From DQ towards DQG, one inequality at a time: hydroxyborane (H₂BOH) with B–O at 2 Å, (8e, 7o)

The model geometry is planar Cs, with these bond lengths in Å: B–O 1.35; B–H1 1.20; B–H2 1.21; O–H3 0.96. Angles: H1–B–O 117°, H2–B–O 121°, H3–O–B 114°. Dihedral: H1–B–O–H3 180°. From there B–O is set to 2 Å, the pieces moving rigidly. H is the Coulomb Hamiltonian of 8 electrons in the 7 natural orbitals of a ¹A′ CASSCF/cc-pVDZ solution, with 4 inner orbitals (4 a′) kept full. This finite model is defined by its integrals in double precision, and its lower bounds say nothing about the continuum.

Orbitals (Cs labels; main atomic weights; outer means beyond the valence shells):
1 (a′): on O; O 2s 81%, O 2p 13%
2 (a′): σ(O–H3); O 2p 67%, H3 1s 30%
3 (a″): O 2pπ
4 (a′): σ(B–O); O 2p 69%, B 2p 22%
5 (a′): σ*(B–O); B 2p 43%, O 2p 23%, non-valence 13%
6 (a′): σ*(O–H3); H3 1s 57%, O 2p 22%, non-valence 13%
7 (a″): partly outer O p

The determinant Φ with occupations |2222000⟩ lies at −101.1985 hartree. E is H's lowest singlet eigenvalue, in millihartree (mEh) from there, and −E will be called the correlation energy. Starting from the DQ lower bound, how much does each short violated inequality of type G buy?

Energy bounds are rounded outwards (lower ones down, upper ones up). The gaps and percentages that follow come from the printed numbers.

⟨H⟩ is linear in the one- and two-electron density matrices (the moments), so its minimum under conditions that every state obeys is a lower bound, here certified in interval arithmetic. The minimizing moments are called the optimum. With annihilators a, occupations n = a†a and their total N, ⟨B†B⟩ ≥ 0 for any linear combination B of monomials aa (D), a†a† (Q) or a†a (G). The moments are spin-invariant, and obey the sum rules ⟨X(N − 8)⟩ = ⟨XS_z⟩ = 0 for X = 1 or a†a.

Full CI (260 ¹A′ functions) gives a state Ψ with the leading weights |2222000⟩ 0.947, |2220200⟩ 0.019, |2211101⟩ 0.010, |2022020⟩ 0.0070, |2112011⟩ 0.0052, |2121110⟩ 0.0048 and occupations 1.998, 1.974, 1.973, 1.945, 0.056, 0.027, 0.026. Ψ proves E ≤ −113.60 and is numerically exact, so a lower bound's gap to that is its own slack. DQ gives E ≥ −635.7, a gap of 460% of the correlation energy, and DQG gives E ≥ −119.30 (5.0%, in 0.1 s). Each step below finds a few monomials that expose a violation in the last optimum, imposes the condition on all their combinations (a small block of its matrix), and minimizes again. Progress is given as a share of the way from DQ to DQG. Moments are uncertified, and those of the DQ optimum include the occupations 1.998, 1.792, 1.789, 1.792, 0.209, 0.208, 0.211.

Step 1. The optimum violates G on orbitals 2 [σ(O–H3)], 3 [O 2pπ], 4 [σ(B–O)], 5 [σ*(B–O)], 6 [σ*(O–H3)] and 7 [partly outer O p]. Take B₁ = a†₅↓a₄↓, B₂ = a†₇↓a₃↓ and B₃ = a†₂↑a₆↑.
rounded mean of | Ψ | DQ
B₁†B₁ = n₄↓(1−n₅↓) = n₄↓ − n₄↓n₅↓ | 0.971 | 0.896
B₂†B₂ = n₃↓(1−n₇↓) = n₃↓ − n₃↓n₇↓ | 0.986 | 0.895
B₃†B₃ = (1−n₂↑)n₆↑ = n₆↑ − n₂↑n₆↑ | 0.013 | 0.104
B₁†B₂ = a†₄↓a₅↓a†₇↓a₃↓ = −a†₄↓a†₇↓a₅↓a₃↓ | 0.014 | 0.001
B₁†B₃ = a†₄↓a₅↓a†₂↑a₆↑ = −a†₂↑a†₄↓a₆↑a₅↓ | 0.041 | 0.314
B₂†B₃ = a†₃↓a₇↓a†₂↑a₆↑ = a†₂↑a†₃↓a₇↓a₆↑ | 0.042 | 0.312
For B = B₁ + B₂ − 3B₃, the last column gives ⟨B†B⟩ = 0.896 + 0.895 + 9×0.104 + 2×0.001 − 6×0.314 − 6×0.312 = −1.027, against 1.604 in Ψ. Then E ≥ −603.6, up by 32.1, and 6.2% of the way.

Step 2. The optimum violates G on orbital 6 [σ*(O–H3)]. For B = a†₆↑a₆↓, B†B = (1−n₆↑)n₆↓ = n₆↓ − n₆↑n₆↓ has the mean 0.005 in Ψ, but −0.078 in that optimum. Then E ≥ −596.7, up by 6.9, and 7.6% of the way.

Step 3. The optimum violates G on orbitals 2 [σ(O–H3)], 4 [σ(B–O)], 5 [σ*(B–O)] and 6 [σ*(O–H3)]. Take B₁ = a†₅↑a₄↑, B₂ = a†₂↑a₆↑ and B₃ = a†₄↓a₅↓.
rounded mean of | Ψ | after step 2
B₁†B₁ = n₄↑(1−n₅↑) = n₄↑ − n₄↑n₅↑ | 0.971 | 0.893
B₂†B₂ = (1−n₂↑)n₆↑ = n₆↑ − n₂↑n₆↑ | 0.013 | 0.106
B₃†B₃ = (1−n₄↓)n₅↓ = n₅↓ − n₄↓n₅↓ | 0.027 | 0.106
B₁†B₂ = a†₄↑a₅↑a†₂↑a₆↑ = −a†₂↑a†₄↑a₆↑a₅↑ | 0.026 | 0.307
B₁†B₃ = a†₄↑a₅↑a†₄↓a₅↓ = a†₄↑a†₄↓a₅↓a₅↑ | −0.136 | −0.309
B₂†B₃ = a†₆↑a₂↑a†₄↓a₅↓ = −a†₄↓a†₆↑a₅↓a₂↑ | −0.009 | 0.041
For B = B₁ − 2B₂ + 2B₃, the last column gives ⟨B†B⟩ = 0.893 + 4×0.106 + 4×0.106 − 4×0.307 − 4×0.309 − 8×0.041 = −1.051, against 0.555 in Ψ. Then E ≥ −551.8, up by 44.9, and 16% of the way.

Step 4. The optimum violates G on orbitals 2 [σ(O–H3)], 3 [O 2pπ], 4 [σ(B–O)], 5 [σ*(B–O)], 6 [σ*(O–H3)] and 7 [partly outer O p]. Take B₁ = a†₇↑a₃↑, B₂ = a†₂↑a₆↑ and B₃ = a†₄↑a₅↑.
rounded mean of | Ψ | after step 3
B₁†B₁ = n₃↑(1−n₇↑) = n₃↑ − n₃↑n₇↑ | 0.986 | 0.896
B₂†B₂ = (1−n₂↑)n₆↑ = n₆↑ − n₂↑n₆↑ | 0.013 | 0.103
B₃†B₃ = (1−n₄↑)n₅↑ = n₅↑ − n₄↑n₅↑ | 0.027 | 0.101
B₁†B₂ = a†₃↑a₇↑a†₂↑a₆↑ = a†₂↑a†₃↑a₇↑a₆↑ | 0.031 | 0.303
B₁†B₃ = a†₃↑a₇↑a†₄↑a₅↑ = −a†₃↑a†₄↑a₇↑a₅↑ | −0.040 | −0.302
B₂†B₃ = a†₆↑a₂↑a†₄↑a₅↑ = −a†₄↑a†₆↑a₅↑a₂↑ | −0.012 | 0.051
For B = B₁ − 2B₂ + 2B₃, the last column gives ⟨B†B⟩ = 0.896 + 4×0.103 + 4×0.101 − 4×0.303 − 4×0.302 − 8×0.051 = −1.116, against 0.958 in Ψ. Then E ≥ −517.2, up by 34.6, and 23% of the way.

Step 5. The optimum violates G on orbitals 2 [σ(O–H3)], 3 [O 2pπ], 4 [σ(B–O)], 5 [σ*(B–O)], 6 [σ*(O–H3)] and 7 [partly outer O p]. Take B₁ = a†₅↑a₄↑, B₂ = a†₂↑a₆↑ and B₃ = a†₃↓a₇↓.
rounded mean of | Ψ | after step 4
B₁†B₁ = n₄↑(1−n₅↑) = n₄↑ − n₄↑n₅↑ | 0.971 | 0.906
B₂†B₂ = (1−n₂↑)n₆↑ = n₆↑ − n₂↑n₆↑ | 0.013 | 0.109
B₃†B₃ = (1−n₃↓)n₇↓ = n₇↓ − n₃↓n₇↓ | 0.012 | 0.082
B₁†B₂ = a†₄↑a₅↑a†₂↑a₆↑ = −a†₂↑a†₄↑a₆↑a₅↑ | 0.026 | 0.249
B₁†B₃ = a†₄↑a₅↑a†₃↓a₇↓ = −a†₃↓a†₄↑a₇↓a₅↑ | −0.057 | −0.322
B₂†B₃ = a†₆↑a₂↑a†₃↓a₇↓ = −a†₃↓a†₆↑a₇↓a₂↑ | −0.008 | 0.046
For B = B₁ − 2B₂ + 2B₃, the last column gives ⟨B†B⟩ = 0.906 + 4×0.109 + 4×0.082 − 4×0.249 − 4×0.322 − 8×0.046 = −0.982, against 0.803 in Ψ. Then E ≥ −485.6, up by 31.6, and 29% of the way.

Step 6. The optimum violates G on orbitals 3 [O 2pπ], 4 [σ(B–O)], 5 [σ*(B–O)] and 7 [partly outer O p]. Take B₁ = a†₇↓a₃↓, B₂ = a†₄↓a₅↓ and B₃ = a†₃↑a₇↑.
rounded mean of | Ψ | after step 5
B₁†B₁ = n₃↓(1−n₇↓) = n₃↓ − n₃↓n₇↓ | 0.986 | 0.919
B₂†B₂ = (1−n₄↓)n₅↓ = n₅↓ − n₄↓n₅↓ | 0.027 | 0.087
B₃†B₃ = (1−n₃↑)n₇↑ = n₇↑ − n₃↑n₇↑ | 0.012 | 0.081
B₁†B₂ = a†₃↓a₇↓a†₄↓a₅↓ = −a†₃↓a†₄↓a₇↓a₅↓ | −0.040 | −0.243
B₁†B₃ = a†₃↓a₇↓a†₃↑a₇↑ = a†₃↑a†₃↓a₇↓a₇↑ | −0.068 | −0.303
B₂†B₃ = a†₅↓a₄↓a†₃↑a₇↑ = −a†₃↑a†₅↓a₇↑a₄↓ | 0.010 | −0.034
For B = B₁ + 2B₂ + 2B₃, the last column gives ⟨B†B⟩ = 0.919 + 4×0.087 + 4×0.081 − 4×0.243 − 4×0.303 − 8×0.034 = −0.865, against 0.790 in Ψ. Then E ≥ −445.5, up by 40.1, and 37% of the way.

Step 7. The optimum violates G on orbitals 2 [σ(O–H3)], 3 [O 2pπ], 6 [σ*(O–H3)] and 7 [partly outer O p]. Take B₁ = a†₆↓a₂↓, B₂ = a†₂↑a₆↑ and B₃ = a†₃↑a₇↑.
rounded mean of | Ψ | after step 6
B₁†B₁ = n₂↓(1−n₆↓) = n₂↓ − n₂↓n₆↓ | 0.986 | 0.904
B₂†B₂ = (1−n₂↑)n₆↑ = n₆↑ − n₂↑n₆↑ | 0.013 | 0.095
B₃†B₃ = (1−n₃↑)n₇↑ = n₇↑ − n₃↑n₇↑ | 0.012 | 0.071
B₁†B₂ = a†₂↓a₆↓a†₂↑a₆↑ = a†₂↑a†₂↓a₆↓a₆↑ | −0.086 | −0.290
B₁†B₃ = a†₂↓a₆↓a†₃↑a₇↑ = a†₂↓a†₃↑a₇↑a₆↓ | 0.042 | 0.220
B₂†B₃ = a†₆↑a₂↑a†₃↑a₇↑ = −a†₃↑a†₆↑a₇↑a₂↑ | −0.010 | 0.007
For B = B₁ + 2B₂ − 2B₃, the last column gives ⟨B†B⟩ = 0.904 + 4×0.095 + 4×0.071 − 4×0.290 − 4×0.220 − 8×0.007 = −0.528, against 0.654 in Ψ. Then E ≥ −426.1, up by 19.4, and 41% of the way.

Step 8. The optimum violates G on orbitals 3 [O 2pπ], 4 [σ(B–O)], 5 [σ*(B–O)] and 7 [partly outer O p]. Take B₁ = a†₅↓a₄↓, B₂ = a†₄↑a₅↑ and B₃ = a†₃↑a₇↑.
rounded mean of | Ψ | after step 7
B₁†B₁ = n₄↓(1−n₅↓) = n₄↓ − n₄↓n₅↓ | 0.971 | 0.920
B₂†B₂ = (1−n₄↑)n₅↑ = n₅↑ − n₄↑n₅↑ | 0.027 | 0.077
B₃†B₃ = (1−n₃↑)n₇↑ = n₇↑ − n₃↑n₇↑ | 0.012 | 0.073
B₁†B₂ = a†₄↓a₅↓a†₄↑a₅↑ = a†₄↑a†₄↓a₅↓a₅↑ | −0.136 | −0.213
B₁†B₃ = a†₄↓a₅↓a†₃↑a₇↑ = −a†₃↑a†₄↓a₇↑a₅↓ | −0.057 | −0.228
B₂†B₃ = a†₅↑a₄↑a†₃↑a₇↑ = −a†₃↑a†₅↑a₇↑a₄↑ | 0.014 | −0.025
For B = B₁ + 2B₂ + 2B₃, the last column gives ⟨B†B⟩ = 0.920 + 4×0.077 + 4×0.073 − 4×0.213 − 4×0.228 − 8×0.025 = −0.444, against 0.467 in Ψ. Then E ≥ −418.9, up by 7.2, and 42% of the way.

Step 9. The optimum violates G on orbitals 2 [σ(O–H3)], 3 [O 2pπ], 4 [σ(B–O)], 5 [σ*(B–O)], 6 [σ*(O–H3)] and 7 [partly outer O p]. Take B₁ = a†₇↑a₃↑, B₂ = a†₂↑a₆↑ and B₃ = a†₄↓a₅↓.
rounded mean of | Ψ | after step 8
B₁†B₁ = n₃↑(1−n₇↑) = n₃↑ − n₃↑n₇↑ | 0.986 | 0.929
B₂†B₂ = (1−n₂↑)n₆↑ = n₆↑ − n₂↑n₆↑ | 0.013 | 0.086
B₃†B₃ = (1−n₄↓)n₅↓ = n₅↓ − n₄↓n₅↓ | 0.027 | 0.071
B₁†B₂ = a†₃↑a₇↑a†₂↑a₆↑ = a†₂↑a†₃↑a₇↑a₆↑ | 0.031 | 0.232
B₁†B₃ = a†₃↑a₇↑a†₄↓a₅↓ = −a†₃↑a†₄↓a₇↑a₅↓ | −0.057 | −0.213
B₂†B₃ = a†₆↑a₂↑a†₄↓a₅↓ = −a†₄↓a†₆↑a₅↓a₂↑ | −0.009 | 0.011
For B = B₁ − 2B₂ + 2B₃, the last column gives ⟨B†B⟩ = 0.929 + 4×0.086 + 4×0.071 − 4×0.232 − 4×0.213 − 8×0.011 = −0.311, against 0.866 in Ψ. Then E ≥ −414.8, up by 4.1, and 43% of the way.

Step 10. The optimum violates G on orbitals 2 [σ(O–H3)], 4 [σ(B–O)], 5 [σ*(B–O)] and 6 [σ*(O–H3)]. Take B₁ = a†₆↑a₂↑, B₂ = a†₆↓a₂↓ and B₃ = a†₄↑a₅↑.
rounded mean of | Ψ | after step 9
B₁†B₁ = n₂↑(1−n₆↑) = n₂↑ − n₂↑n₆↑ | 0.986 | 0.911
B₂†B₂ = n₂↓(1−n₆↓) = n₂↓ − n₂↓n₆↓ | 0.986 | 0.911
B₃†B₃ = (1−n₄↑)n₅↑ = n₅↑ − n₄↑n₅↑ | 0.027 | 0.072
B₁†B₂ = a†₂↑a₆↑a†₆↓a₂↓ = −a†₂↑a†₆↓a₆↑a₂↓ | 0.005 | 0.000
B₁†B₃ = a†₂↑a₆↑a†₄↑a₅↑ = −a†₂↑a†₄↑a₆↑a₅↑ | 0.026 | 0.200
B₂†B₃ = a†₂↓a₆↓a†₄↑a₅↑ = −a†₂↓a†₄↑a₆↓a₅↑ | 0.041 | 0.238
For B = B₁ + B₂ − 4B₃, the last column gives ⟨B†B⟩ = 0.911 + 0.911 + 16×0.072 + 2×0.000 − 8×0.200 − 8×0.238 = −0.530, against 1.878 in Ψ. Then E ≥ −412.3, up by 2.5, and 43% of the way.

Some later steps, taken in the same way:
step | type | the block's lowest eigenvalue | E ≥ | of the way | gap over −E
15 | G | −0.016 | −400.9 | 45% | 253%
20 | G | −0.0063 | −398.2 | 46% | 251%
30 | G | −0.0038 | −395.9 | 46% | 249%
40 | G | −0.0037 | −394.8 | 47% | 248%

At step 10, withdrawing the block of step 1, 2, 3, 4, 5, 6, 7, 8, 9 or 10 would cost 31.9, under 0.1, 9.6, 13.2, 31.0, 41.6, 21.3, 8.8, 5.8 or 2.5 mEh. After step 40, the whole matrix still has an eigenvalue of −0.62 in G.